At which order in the interaction does each density-matrix bound fail? Nitrosobenzene (C₆H₅NO), (6e, 6o)

The model geometry is planar Cs, with these bond lengths in Å: N–O 1.23; C1–N 1.40; C1–C2 1.40; C1–C6 1.40; C2–C3 1.38; C3–C4 1.39; C4–C5 1.39; C5–C6 1.38; C2–H1 1.08; C3–H2 1.08; C4–H3 1.08; C5–H4 1.08; C6–H5 1.08. Angles: C6–C1–C2 120°, N–C1–C2 116°, C3–C2–C1 120°, C5–C6–C1 120°, O–N–C1 118°, H1–C2–C1 119°, H5–C6–C1 119°, H2–C3–C2 120°, H4–C5–C6 120°, H3–C4–C3 120°. Dihedral: O–N–C1–C2 180°. H is the Coulomb Hamiltonian of 6 electrons in the 6 active orbitals of a ¹A′ CASSCF/6-31G solution, with 25 inner orbitals (22 a′, 3 a″) kept full. The orbitals listed are the canonical Hartree–Fock orbitals of this H. This finite model is defined by its integrals in double precision, and its lower bounds say nothing about the continuum.

Orbitals (Cs labels; main atomic weights):
1 (a′): nonbonding; N 2s 51%, N 2p 24%
2 (a′): σ(C3–C4); C3 2p 36%, C4 2p 35%
3 (a″): π(C3–C4); C3 2p 44%, C4 2p 40%
4 (a″): π*(N–O); N 2p 51%, O 2p 31%
5 (a″): π*(C3–C4); C4 2p 36%, C3 2p 36%
6 (a′): σ*(C3–C4); C3/C4 2s 41%, C3 2p 29%

The determinant Φ with occupations |222000⟩ lies at −359.1912 hartree. E is H's lowest singlet eigenvalue, in millihartree (mEh) from there, and −E will be called the correlation energy. Now let F be Φ's Fock operator and H(λ) = F + λ(H − F), with integrals again in double precision. E(λ) is its lowest singlet eigenvalue minus ⟨Φ|H(λ)|Φ⟩. How do the lower bounds on E(λ)/λ² depend on λ?

Energy bounds are rounded outwards (lower ones down, upper ones up). The gaps and percentages that follow come from the printed numbers, and are rounded up where marked ≤.

⟨H⟩ is linear in the one- and two-electron density matrices (the moments), so its minimum under conditions that every state obeys is a lower bound, here certified in interval arithmetic. The minimizing moments are called the optimum. With annihilators a, occupations n = a†a and their total N, ⟨B†B⟩ ≥ 0 for any linear combination B of monomials aa (D), a†a† (Q) or a†a (G). For aaa (T1) or a†aa (T2), the three-electron terms cancel in ⟨B†B + BB†⟩ ≥ 0. The moments are spin-invariant, and obey the sum rules ⟨X(N − 6)⟩ = ⟨XS_z⟩ = 0 for X = 1 or a†a.

The orbital energies are −767, −749, −413, 159, 273, 813 mEh. As λ → 0, E/λ² tends to the MP2 energy. In it, moving electrons i,j → a,b gives −c(x² + y² − xy)/Δ, with the repulsion integrals x = (i,a|j,b) and y = (i,b|j,a), the rise Δ in orbital energies, and c = 1, 2 or 4 orderings of the indices. The largest terms are:
2,3 → 5,6: (2,5|3,6) = 18 and (2,6|3,5) = 92, so −4×(18² + 92² − 18×92)/2248 = −12.7
2,2 → 6,6: (2,6|2,6) = 145, so −145²/3124 = −6.7
3,3 → 5,5: (3,5|3,5) = 95, so −95²/1372 = −6.6
1,1 → 4,4: (1,4|1,4) = 65, so −65²/1852 = −2.3
2,3 → 4,6: (2,4|3,6) = 7 and (2,6|3,4) = 37, so −4×(7² + 37² − 7×37)/2134 = −2.2
3,3 → 4,5: (3,4|3,5) = 37, so −2×37²/1258 = −2.2
1,2 → 6,6: (1,6|2,6) = −40, so −2×40²/3142 = −1.0
From unrounded integrals, all terms add up to −36.51 (uncertified).

Bounds on E/λ², from above by the numerically exact full-CI state Ψ, with each gap as a share of that correlation energy. Pauli caps each spin orbital at one electron, and – was not solved. At λ = 2, the lowest state is no longer one that resembles Φ.
λ | weight of Φ | upper | D+Pauli | DQ | DG | DQG | DQG+T1 | DQG+T1+T2
1/32 | 0.99998 | −36.7784 | −39968 (108572%) | −129.8 (253%) | −37.788 (2.7%) | −36.8845 (0.29%) | −36.7793 (0.0024%) | –
1/16 | 0.99993 | −37.0492 | −20044 (54001%) | −127.7 (245%) | −38.078 (2.8%) | −37.1586 (0.30%) | −37.0509 (0.0046%) | –
1/8 | 0.9997 | −37.6044 | −10085 (26719%) | −123.6 (229%) | −38.673 (2.8%) | −37.7234 (0.32%) | −37.6092 (0.013%) | −37.6045 (≤ 0.00027%)
1/4 | 0.9987 | −38.7731 | −5121 (13108%) | −116.2 (200%) | −39.939 (3.0%) | −38.9256 (0.39%) | −38.7910 (0.046%) | −38.7732 (≤ 0.00026%)
1/2 | 0.9940 | −41.3875 | −3019 (7194%) | −117.6 (184%) | −42.829 (3.5%) | −41.681 (0.71%) | −41.4638 (0.18%) | −41.3878 (0.00072%)
1 | 0.966 | −48.3077 | −2078 (4202%) | −161.1 (233%) | −50.89 (5.3%) | −49.303 (2.1%) | −48.661 (0.73%) | −48.3478 (0.083%)
2 | 0.000 | −114.434 | −1303 (1039%) | −739 (546%) | −129.70 (13%) | −121.61 (6.3%) | −115.891 (1.3%) | −114.722 (0.25%)
−1/2 | 0.9963 | −32.7443 | −2976 (8989%) | −181.5 (454%) | −33.574 (2.5%) | −32.9082 (0.50%) | −32.7961 (0.16%) | −32.7446 (0.00092%)
−1 | 0.988 | −29.6940 | −2418 (8043%) | −299 (907%) | −30.495 (2.7%) | −29.993 (1.0%) | −29.8611 (0.56%) | −29.6956 (0.0054%)
seconds at λ = 1 | – | – | 0.03 | 0.03 | 0.05 | 0.07 | 0.1 | 0.5

If a gap in E goes as λᵖ, then doubling λ multiplies the gap in E/λ² by 2ᵖ⁻².
conditions | λ | p
D+Pauli | 1/32 to 1/16 | 2 + log₂(20006.9508/39931.2216) = 1.0
DQ | 1/32 to 1/16 | 2 + log₂(90.6508/93.0216) = 2.0
DG | 1/32 to 1/16 | 2 + log₂(1.0288/1.0096) = 2.0
DQG | 1/32 to 1/16 | 2 + log₂(0.1094/0.1061) = 2.0
DQG+T1 | 1/16 to 1/8 | 2 + log₂(0.0048/0.0017) = 3.5
To judge by these couplings: D+Pauli fails already at first order; DQ, DG and DQG get the second-order (MP2) term wrong; the order is not clear for DQG+T1; DQG+T1+T2 is too tight to measure.

An eigenvalue is the least value of a condition's mean square over B with coefficients of norm 1. These are uncertified, like the moments below (– if above −10⁻⁵).
λ | 1/8 | 1/4 | 1/2 | 1 | 2 | −1/2 | −1
G at the DQ optimum | −0.0039 | −0.014 | −0.055 | −0.94 | −2.0 | −0.12 | −0.79
T1 at the DQG optimum | −0.00001 | −0.00007 | −0.00032 | −0.0018 | −0.083 | −0.00015 | −0.00042
T2 at the DQG optimum | −0.00002 | −0.00011 | −0.00047 | −0.0026 | −0.12 | −0.00018 | −0.00062

At λ = 1/4, the DQ optimum violates G, for example on orbitals 2 [σ(C3–C4)] and 3 [π(C3–C4)]. For B = a†₂↑a₃↑, B†B = (1−n₂↑)n₃↑ = n₃↑ − n₂↑n₃↑ has the mean 0.0003 in Ψ, but −0.0009 in that optimum.

At λ = 1/4, the DQG optimum violates T1, for example on orbitals 3 [π(C3–C4)], 4 [π*(N–O)], 5 [π*(C3–C4)] and 6 [σ*(C3–C4)]. Take B₁ = a₆↓a₄↑a₃↑ and B₂ = a₆↓a₅↑a₃↑ (braces are anticommutators).
rounded mean of | Ψ | DQG
{B₁†, B₁} = n₃↑n₄↑n₆↓ + (1−n₃↑)(1−n₄↑)(1−n₆↓) = 1 − n₃↑ − n₄↑ − n₆↓ + n₃↑n₄↑ + n₃↑n₆↓ + n₄↑n₆↓ | 0.000495 | 0.000447
{B₂†, B₂} = n₃↑n₅↑n₆↓ + (1−n₃↑)(1−n₅↑)(1−n₆↓) | 0.000113 | 0.000088
{B₁†, B₂} = [n₃↑n₆↓ − (1−n₃↑)(1−n₆↓)]a†₄↑a₅↑ = −(1 − n₃↑ − n₆↓)a†₄↑a₅↑ | −0.000217 | −0.000221
In the last column the cross term's size exceeds the Cauchy–Schwarz limit √(0.000447×0.000088) = 0.000198. For B = B₁ + 2B₂, ⟨B†B + BB†⟩ = 0.000447 + 4×0.000088 − 4×0.000221 = −0.000085, against 0.000079 in Ψ.

At λ = 1/4, the DQG optimum violates T2, for example on orbitals 2 [σ(C3–C4)], 3 [π(C3–C4)], 4 [π*(N–O)] and 5 [π*(C3–C4)]. Take B₁ = a†₂↓a₄↑a₃↑ and B₂ = a†₂↓a₅↑a₃↑.
rounded mean of | Ψ | DQG
{B₁†, B₁} = (1−n₂↓)n₃↑n₄↑ + n₂↓(1−n₃↑)(1−n₄↑) = n₂↓ − n₂↓n₃↑ − n₂↓n₄↑ + n₃↑n₄↑ | 0.000513 | 0.000451
{B₂†, B₂} = (1−n₂↓)n₃↑n₅↑ + n₂↓(1−n₃↑)(1−n₅↑) | 0.000114 | 0.000091
{B₁†, B₂} = [(1−n₂↓)n₃↑ − n₂↓(1−n₃↑)]a†₄↑a₅↑ = −(n₂↓ − n₃↑)a†₄↑a₅↑ | −0.000224 | −0.000222
In the last column the cross term's size exceeds the Cauchy–Schwarz limit √(0.000451×0.000091) = 0.000203. For B = B₁ + 2B₂, ⟨B†B + BB†⟩ = 0.000451 + 4×0.000091 − 4×0.000222 = −0.000073, against 0.000073 in Ψ.

At λ = 2, the DQ optimum violates G, for example on orbitals 3 [π(C3–C4)] and 5 [π*(C3–C4)]. Take B₁ = a†₅↓a₃↓ and B₂ = a†₃↑a₅↑.
rounded mean of | Ψ | DQ
B₁†B₁ = n₃↓(1−n₅↓) = n₃↓ − n₃↓n₅↓ | 0.254 | −0.360
B₂†B₂ = (1−n₃↑)n₅↑ = n₅↑ − n₃↑n₅↑ | 0.191 | −0.360
B₁†B₂ = a†₃↓a₅↓a†₃↑a₅↑ = a†₃↑a†₃↓a₅↓a₅↑ | −0.034 | −0.853
The last column's −0.360 for B₁ is already impossible, and the cross term makes it worse. For B = B₁ + B₂, ⟨B†B⟩ = −0.360 − 0.360 − 2×0.853 = −2.426, against 0.377 in Ψ.

At λ = −1, the DG optimum violates Q, for example on orbitals 1 [nonbonding], 2 [σ(C3–C4)] and 6 [σ*(C3–C4)]. Take B₁ = a†₆↑a†₆↓, B₂ = a†₂↑a†₂↓ and B₃ = a†₁↑a†₁↓.
rounded mean of | Ψ | DG
B₁†B₁ = (1−n₆↑)(1−n₆↓) = 1 − n₆↑ − n₆↓ + n₆↑n₆↓ | 0.9930 | 0.9933
B₂†B₂ = (1−n₂↑)(1−n₂↓) = 1 − n₂↑ − n₂↓ + n₂↑n₂↓ | 0.0015 | 0.0018
B₃†B₃ = (1−n₁↑)(1−n₁↓) = 1 − n₁↑ − n₁↓ + n₁↑n₁↓ | 0.0008 | 0.0010
B₁†B₂ = a₆↓a₆↑a†₂↑a†₂↓ = a†₂↑a†₂↓a₆↓a₆↑ | 0.0378 | 0.0414
B₁†B₃ = a₆↓a₆↑a†₁↑a†₁↓ = a†₁↑a†₁↓a₆↓a₆↑ | 0.0029 | 0.0023
B₂†B₃ = a₂↓a₂↑a†₁↑a†₁↓ = a†₁↑a†₁↓a₂↓a₂↑ | 0.0002 | 0.0011
For B = B₁ − 18B₂ + 12B₃, the last column gives ⟨B†B⟩ = 0.9933 + 324×0.0018 + 144×0.0010 − 36×0.0414 + 24×0.0023 − 432×0.0011 = −0.1899, against 0.2166 in Ψ.

The DQ gap is 44 times the DG gap with repulsion (λ = 1), and 336 times it with attraction (λ = −1).